Ground state of a quantum tree with three Dirichlet ends

The wires are AB, BC, BD, DE, DG, GH, GO of length 1; DF, FO, FO of length 2. On each, the Hamiltonian is −d²/dx². At an end marked O, ψ = 0. At the vertices A to H, ψ is continuous and its outgoing slopes add up to zero. Bound the lowest level λ₁.

Bounds are rounded outwards (lower ones down, upper ones up), and the tabulated energies are rounded up. Gaps come from the printed bounds.

The total length is 13, and cutting AB, BC, BD, DE or GH would isolate a part from O, so rearrangement onto an interval with one free end gives λ₁ ≥ π²/676 ≥ 0.0146.

The torsion function w solves −w″ = 1. Its vertex values, named after the vertices, obey Σ(own − neighbour's)/ℓ = Σℓ/2, summed over a vertex's wires, of lengths ℓ:

2A − 2B = 1
−2A + 6B − 2C − 2D = 3
−2B + 2C = 1
−2B + 7D − 2E − F − 2G = 5
−2D + 2E = 1
−D + 3F = 6
−2D + 6G − 2H = 3
−2G + 2H = 1

So (A, B, C, D, E, F, G, H) = (24, 23, 24, 18, 19, 10, 11, 12)/2.

wire | ℓ | w, with x from the first end | maximum | ∫w | ∫w²
AB | 1 | 12 − x²/2 | 12 at A | 71/6 | 140.05
BC | 1 | 23/2 + x − x²/2 | 12 at C | 71/6 | 140.05
BD | 1 | 23/2 − 2x − x²/2 | 23/2 at B | 31/3 | 107.30
DE | 1 | 9 + x − x²/2 | 19/2 at E | 28/3 | 87.13
DF | 2 | 9 − x − x²/2 | 9 at D | 44/3 | 110.27
DG | 1 | 9 − 3x − x²/2 | 9 at D | 22/3 | 54.80
GH | 1 | 11/2 + x − x²/2 | 6 at H | 35/6 | 34.05
FO | 2 | 5 − 3x/2 − x²/2 | 5 at F | 17/3 | 20.27
FO | 2 | 5 − 3x/2 − x²/2 | 5 at F | 17/3 | 20.27
GO | 1 | 11/2 − 5x − x²/2 | 11/2 at G | 17/6 | 10.55

For a positive function, the least value of −w″/w is a lower bound (Barta), so λ₁ ≥ 1/max w ≥ 0.08333. As a trial state, w gives λ₁ ≤ ∫w/∫w² ≈ 85.33/724.7, at most 0.1178.

A bound on λ₂ comes from the trace of the Green function. Between vertices it is the inverse R of the conductance matrix, and 5R has the lower triangle

A: 16
B: 11 11
C: 11 11 16
D: 6 6 6 6
E: 6 6 6 6 11
F: 2 2 2 2 2 4
G: 3 3 3 3 3 1 4
H: 3 3 3 3 3 1 4 9

Setting ψ = 0 at all vertices lowers no level, and reduces Σ1/λₙ by T = Σℓ(Rᵤᵤ + Rᵤᵥ + Rᵥᵥ)/3 = (38 + 38 + 23 + 23 + 24 + 13 + 17 + 8 + 8 + 4)/15 = 196/15. It leaves the lowest levels π²/4 and π²/4. So 1/λ₁ ≤ T + 4/π², or λ₁ ≥ 0.07422, and 1/λ₂ ≤ T + 8/π² − 1/0.1178, or λ₂ ≥ 0.185.

With more digits, the energy of w is 85.333/724.73 ≈ 0.1177445, and its variance is 13/724.73 − 0.1177445² ≈ 0.004074. Temple's bound is 0.1177445 − 0.004074/(0.185 − 0.1177445), so λ₁ ≥ 0.0571, no better than Barta's 0.08333. Each further step solves −v″ = w and replaces w by v. The table gives its energy and variance, and Temple's bound both with λ₂ ≥ 0.185 and with λ₂ ≥ 0.534, which an exact count of levels proves.

step | upper | variance | lower, with 0.185 | with 0.534 | smaller gap/upper | time so far
1 | 0.11775 | 0.004074 | 0.0571 | 0.1079 | 8.4% | <1 ms
2 | 0.112762 | 9.0×10⁻⁵ | 0.11151 | 0.11254 | 0.20% | 2 ms
3 | 0.11256425 | 3.827×10⁻⁶ | 0.1125114 | 0.1125551 | 0.0081% | 3 ms
4 | 0.11255563 | 1.69×10⁻⁷ | 0.11255329 | 0.11255522 | 0.00036% | 4 ms